Four protons and six neutrons in the 0h11/2 shell with pairing and a quadrupole force: bounds on the lowest I = 21, T = 1 level

Four protons and six neutrons occupy one j = 11/2 orbit, a finite basis of 24 states. In MeV,
H = −5 n₀ − 0.92 n₁ − 0.76 n₂ − 0.53 n₃ − 0.27 n₄ + 0.01 n₅ + 0.26 n₆ + 0.44 n₇ + 0.51 n₈ + 0.4 n₉ + 0.05 n₁₀ − 0.6 n₁₁,
where n_J counts the pairs of angular momentum J = 0, …, 11 (isospin 1 for even J, 0 for odd). The pair energies are those of a quadrupole–quadrupole attraction, rounded, with a further 4 MeV of attraction for J = 0. Bound E, the lowest of the 191 levels with total spin I = 21 and isospin T = 1.

Bounds are rounded outwards (lower ones down, upper ones up), and the certificate's collected terms down. Gaps and percentages come from the printed numbers.

⟨H⟩ depends only on the mean n_J ≥ 0, so minimizing it under any conditions that every state obeys bounds E from below. There are 10·9/2 = 45 pairs, so E ≥ 45·(−5) = −225. Written as a sum over pairs, T² fixes Y = n₀ + n₂ + n₄ + n₆ + n₈ + n₁₀ at T(T + 1)/2 + 3·10·8/8 = 31. Likewise I² fixes X = 2 n₁ + 6 n₂ + 12 n₃ + 20 n₄ + 30 n₅ + 42 n₆ + 56 n₇ + 72 n₈ + 90 n₉ + 110 n₁₀ + 132 n₁₁ at I(I + 1) + 10·8·j(j + 1) = 462 + 2860 = 3322. These sum rules give −95.73, at n₀ = 88/5, n₁₀ = 67/5 and n₁₁ = 14.

The square of the rank-k multipole operator (k = 2, …, 11) can't be negative. Recoupled into pairs, it is G_k = 10 + 2 Σ R_k(J) n_J ≥ 0, with R_k(J) = −12(−1)^J{11/2 11/2 J; 11/2 11/2 k} (a 6j symbol). The isovector one (k ≥ 1) is G′_k = 30 + 2 (Σ_(J even) − 3 Σ_(J odd)) R_k(J) n_J ≥ 0. The SO(5) quasi-spin Casimir gives n₀ = [(10 − v)(20 − v)/4 + t(t + 1) − 2]/12 at seniority v and reduced isospin t. State counting allows (v, t) = (6, 2), (6, 1), (8, 2), (8, 1), (8, 0) and (10, 1), with n₀ = 3/2, 7/6, 5/6, 1/2, 1/3 and 0, so n₀ ≤ 3/2.

Of these 22 inequalities the minimum violates twelve. Each step imposes the violated one that raises the bound most. Only the closest runners-up are named, and bounds come from the unrounded minima.
1. Imposing n₀ ≤ 3/2 gives E ≥ −28.22, at n₀ = 3/2, n₂ ≈ 17.03, n₁₀ ≈ 12.47 and n₁₁ = 14. In its place, G₅ (which was −32) would give −47.64, G₇ (which was −27) would give −57.82 and G₉ (which was −25) would give −58.58.
2. G₃ = 10 − (6006 n₀ + 4998 n₁ + 3198 n₂ + 1006 n₃ − 1058 n₄ − 2450 n₅ − 2730 n₆ − 1722 n₇ + 294 n₈ + 2358 n₉ + 2574 n₁₀ − 2178 n₁₁)/3003 is −11.7 there. Imposing G₃ ≥ 0 gives E ≥ −25.02, at n₀ = 3/2, n₂ ≈ 9.76, n₄ ≈ 8.40, n₁₀ ≈ 11.34 and n₁₁ = 14. In its place, G′₃ (which was −32) would give −25.21, G′₁ (which was −62) would give −25.28 and G₁₁ (which was −14) would give −25.29.
3. G′₁ = 30 − (286 n₀ − 834 n₁ + 262 n₂ − 714 n₃ + 206 n₄ − 498 n₅ + 118 n₆ − 186 n₇ − 2 n₈ + 222 n₉ − 154 n₁₀ + 726 n₁₁)/143 is −61.8 there. Imposing G′₁ ≥ 0 gives E ≥ −19.51, at n₀ = 3/2, n₁ ≈ 2.70, n₃ ≈ 1.68, n₄ ≈ 13.54, n₁₀ ≈ 15.96 and n₁₁ ≈ 9.62. In its place, G′₃ (which was −21) would give −22.27.
4. G₄ = 10 + (6006 n₀ + 4326 n₁ + 1614 n₂ − 1058 n₃ − 2593 n₄ − 2345 n₅ − 525 n₆ + 1659 n₇ + 2373 n₈ + 333 n₉ − 2871 n₁₀ + 1089 n₁₁)/3003 is −7.16 there. Imposing G₄ ≥ 0 gives E ≥ −18.70, at n₀ = 3/2, n₁ ≈ 4.25, n₂ ≈ 0.986, n₄ ≈ 9.29, n₆ ≈ 4.11, n₁₀ ≈ 15.11 and n₁₁ ≈ 9.75. In its place, G′₂ (which was −17) would give −18.75.
5. G′₂ = 30 + (10010 n₀ − 27510 n₁ + 7562 n₂ − 15990 n₃ + 2690 n₄ + 210 n₅ − 2590 n₆ + 13314 n₇ − 5110 n₈ + 12090 n₉ − 550 n₁₀ − 18150 n₁₁)/5005 is −23.0 there. Imposing G′₂ ≥ 0 gives E ≥ −17.32, at n₀ = 3/2, n₁ ≈ 1.30, n₂ ≈ 6.00, n₄ ≈ 2.93, n₅ ≈ 3.76, n₆ ≈ 4.87, n₁₀ ≈ 15.71 and n₁₁ ≈ 8.94. In its place, G′₄ (which was −19) would give −18.26.
6. G′₃ = 30 − (6006 n₀ − 14994 n₁ + 3198 n₂ − 3018 n₃ − 1058 n₄ + 7350 n₅ − 2730 n₆ + 5166 n₇ + 294 n₈ − 7074 n₉ + 2574 n₁₀ + 6534 n₁₁)/3003 is −9.6 there. Imposing G′₃ ≥ 0 gives E ≥ −16.82, at n₀ = 3/2, n₁ ≈ 2.104, n₂ ≈ 3.865, n₄ ≈ 6.306, n₅ ≈ 1.469, n₆ ≈ 3.659, n₇ ≈ 1.703, n₁₀ ≈ 15.671 and n₁₁ ≈ 8.724. In its place, G₅ (which was −4.4) would give −16.95.
7. G₅ = 10 − (14586 n₀ + 8466 n₁ − 102 n₂ − 5950 n₃ − 5695 n₄ − 307 n₅ + 4953 n₆ + 4269 n₇ − 2445 n₈ − 5625 n₉ + 4851 n₁₀ − 1089 n₁₁)/7293 is −3.01 there. Imposing G₅ ≥ 0 gives E ≥ −16.50, at n₀ = 3/2, n₁ ≈ 1.15, n₂ ≈ 3.79, n₃ ≈ 1.96, n₄ ≈ 6.39, n₆ ≈ 3.34, n₇ ≈ 2.22, n₈ ≈ 0.584, n₁₀ ≈ 15.40 and n₁₁ ≈ 8.68. In its place, G′₄ (which was −4.0) would give −16.62.
8. G′₄ = 30 + (6006 n₀ − 12978 n₁ + 1614 n₂ + 3174 n₃ − 2593 n₄ + 7035 n₅ − 525 n₆ − 4977 n₇ + 2373 n₈ − 999 n₉ − 2871 n₁₀ − 3267 n₁₁)/3003 is −1.3 there. Imposing G′₄ ≥ 0 gives E ≥ −16.44, at n₀ = 3/2, n₁ ≈ 1.01, n₂ ≈ 3.92, n₃ ≈ 2.16, n₄ ≈ 6.04, n₆ ≈ 3.61, n₇ ≈ 2.09, n₈ ≈ 0.551, n₉ ≈ 0.0886, n₁₀ ≈ 15.37 and n₁₁ ≈ 8.65.
Now all 22 hold. For a certificate, subtract the conditions with rounded multipliers, collect terms, and give all 45 pairs the lowest coefficient:
H ≥ H − 3.929 (3/2 − n₀) − 0.4525 G₃ − 0.142 G′₁ − 0.3064 G₄ − 0.1673 G′₂ − 0.133 G′₃ − 0.1317 G₅ − 0.04289 G′₄ − 0.4793 (Y − 31) − 0.01113 (X − 3322)
≥ 22.4769 − 0.8651 n₀ − 0.8650 n₁ − 0.8648 n₂ − 0.8650 n₃ − 0.8648 n₄ − 0.7359 n₅ − 0.8648 n₆ − 0.8648 n₇ − 0.8647 n₈ − 0.8647 n₉ − 0.8648 n₁₀ − 0.8645 n₁₁
≥ 22.4769 − 45·0.8651 ≥ −16.46. The unrounded certificate, which isn't printed, proves the stronger −16.44.
Leaving out one group at a time, the linear program falls to −23.37 without seniority, to −22.59 without the G′_k, to −22.06 without the odd-rank G_k and to −17.87 without the even-rank G_k.

Trial states in this sector bound E from above. One of greatest G₂, with n_J ≈ 0.82, 0.64, 2.82, 1.19, 4.29, 1.47, 4.59, 1.65, 6.30, 2.67, 12.17, 6.37, gives E ≤ −5.62. The best I = 21, T = 1 vector in 1,039 determinants (80 ms), with n_J ≈ 1.28, 0.60, 2.37, 1.13, 3.83, 1.52, 4.72, 1.80, 6.69, 2.93, 12.11, 6.02, gives E ≤ −6.75. The best vector's excess of 9.71 MeV over −16.46 comes from the certificate's terms (multiplier times value in the unrounded state), led by 0.3064·6.18 for G₄ (20%), 0.1673·10.8 for G′₂ (19%), 0.133·10.7 for G′₃ (15%), 0.142·8.56 for G′₁ (13%) and 0.4525·2.48 for G₃ (12%).

For O of the form a†a†a† (T1) or a†a†a (T2), the three-body terms of O†O + OO† ≥ 0 cancel, which leaves 61 matrix conditions on the n_J, of size ≤ 12. Step 8 violates 29, above all T2 at rank 7/2 and isospin 1/2. That one implies 6 n₀ + 4 n₁ + 11 n₂ + 15 n₃ + 12 n₄ + 2 n₅ + 8 n₆ − 6 n₇ + 22 n₈ + 90 n₉ − 24 n₁₀ − 22 n₁₁ ≥ 0, where step 8 has −362, and this cut alone gives −13.56. With all 61, a minimum (uncertified) has n_J ≈ 1.50, 0.69, 2.58, 1.35, 4.79, 1.30, 4.31, 1.16, 5.24, 2.55, 12.57, 6.96.
conditions | E ≥ | gap | time
sum rules | −95.73 | 1356% | <1 ms
linear program | −16.44 | 148% | 6 ms
+ T1 | −13.75 | 107% | 30 ms
+ T2 | −10.31 | 54% | 0.1 s
Gaps to the upper bound are shares of the 6.56 MeV of binding below −0.19, the mean energy of all T = 1 states. So −10.31 ≤ E ≤ −6.75 MeV, with the lower bound from the T2 row, whose own certificate isn't printed.

Adding ⟨H⟩ ≤ −6.75 and extremizing each n_J encloses its mean in the true lowest state.
J | linear program | + T1, T2
0 | 0.00 to 1.50 | 0.58 to 1.50
1 | 0.00 to 3.15 | 0.00 to 1.73
2 | 0.00 to 8.03 | 0.41 to 4.52
3 | 0.00 to 5.86 | 0.00 to 3.12
4 | 0.00 to 11.12 | 1.29 to 7.33
5 | 0.00 to 6.54 | 0.22 to 3.47
6 | 0.00 to 11.31 | 2.78 to 7.48
7 | 0.00 to 7.02 | 0.37 to 4.12
8 | 0.00 to 15.54 | 4.67 to 10.32
9 | 0.00 to 7.93 | 1.76 to 4.78
10 | 7.53 to 16.88 | 9.78 to 13.71
11 | 3.79 to 8.67 | 4.95 to 7.01
An average state of this isospin has n₀ = 31/66, so the lowest one has at least 1.2 times as many J = 0 pairs.